A pentomino in the magnetic field B = 4

· ■ ■ ■
■ ■ · ·

These unit squares have the origin at the picture's lower left corner. Bound the lowest eigenvalue λ₁ of the continuum (−i∇ − A)², with curl A = B and hard walls.

Bounds, including that on |A|, are rounded outwards (lower ones down, upper ones up). Percentages come from the printed bounds.

The flux is 4×5/2π = 3.18 quanta. Take A = B(0.1x − 0.7y + 0.6, 0.3x − 0.1y − 0.5).

hull corner | A/B | squared
(4, 1) | (0.3, 0.6) | 0.45
(4, 2) | (−0.4, 0.5) | 0.41
(1, 2) | (−0.7, −0.4) | 0.65
(0, 1) | (−0.1, −0.6) | 0.37
(0, 0) | (0.6, −0.5) | 0.61
(2, 0) | (0.8, 0.1) | 0.65

So |A| ≤ 0.807B, and by the triangle inequality no √λₙ moves faster than 0.807 per unit of B. If the bound so carried for level n exceeds Ritz value n − 1, Lehmann–Goerisch restores tight lower bounds below n. Each step thus spends at least one level. At B = 0, where Lehmann–Goerisch starts the chain from Liu's bound on a higher level, 8.5923 ≤ λ₁ ≤ 8.5934. Each row carries one bound to the next field, checks it against the Ritz value below it, and encloses λ₁ there.

at the old B | new B | carried bound | Ritz | λ₁
λ₂₀ ≥ 69.55 | 0.32 | (√69.55 − 0.25824)² ≥ 65.30 | λ₁₉ ≤ 63.81 | 8.595 to 8.598
λ₁₈ ≥ 62.53 | 0.7 | (√62.53 − 0.30666)² ≥ 57.77 | λ₁₇ ≤ 56.67 | 8.609 to 8.612
λ₁₇ ≥ 56.19 | 0.78 | (√56.19 − 0.06456)² ≥ 55.22 | λ₁₆ ≤ 54.31 | 8.614 to 8.616
λ₁₆ ≥ 53.84 | 1.12 | (√53.84 − 0.27438)² ≥ 49.88 | λ₁₅ ≤ 49.55 | 8.638 to 8.640
λ₁₄ ≥ 48.89 | 1.3 | (√48.89 − 0.14526)² ≥ 46.87 | λ₁₃ ≤ 46.57 | 8.654 to 8.656
λ₁₂ ≥ 45.71 | 1.6 | (√45.71 − 0.2421)² ≥ 42.49 | λ₁₁ ≤ 42.14 | 8.686 to 8.688
λ₁₁ ≥ 41.94 | 1.76 | (√41.94 − 0.12912)² ≥ 40.28 | λ₁₀ ≤ 39.81 | 8.705 to 8.708
λ₁₀ ≥ 39.55 | 2.08 | (√39.55 − 0.25824)² ≥ 36.36 | λ₉ ≤ 36.06 | 8.750 to 8.753
λ₉ ≥ 35.76 | 2.42 | (√35.76 − 0.27438)² ≥ 32.55 | λ₈ ≤ 32.21 | 8.806 to 8.809
λ₈ ≥ 31.99 | 2.74 | (√31.99 − 0.25824)² ≥ 29.13 | λ₇ ≤ 28.92 | 8.867 to 8.869
λ₇ ≥ 28.71 | 3.1 | (√28.71 − 0.29052)² ≥ 25.68 | λ₆ ≤ 25.56 | 8.943 to 8.946
λ₆ ≥ 25.41 | 3.82 | (√25.41 − 0.58104)² ≥ 19.88 | λ₅ ≤ 19.70 | 9.124 to 9.127
λ₅ ≥ 19.67 | 4 | (√19.67 − 0.14526)² ≥ 18.40 | λ₄ ≤ 17.22 | 9.1749 to 9.1774

After 13 steps with 1021 quintic functions (5.7 s), 9.1749 ≤ λ₁ ≤ 9.1774, a width of 0.43% of the magnetic shift, which is about 9.1774 − 8.5923 = 0.5851. Also 11.59 ≤ λ₂ ≤ 11.60 and 13.59 ≤ λ₃ ≤ 13.60. The Landau bound λ₁ ≥ B reaches 44% of λ₁, and the diamagnetic bound, which is the field-free 8.5923, reaches 94%. Uncertified, the field-free state has the position covariance C ≈ [0.1973, 0.1120; 0.1120, 0.1787], so its shift B² det C/tr C ≈ 0.967 in the best linear gauge is 1.65 times the true one.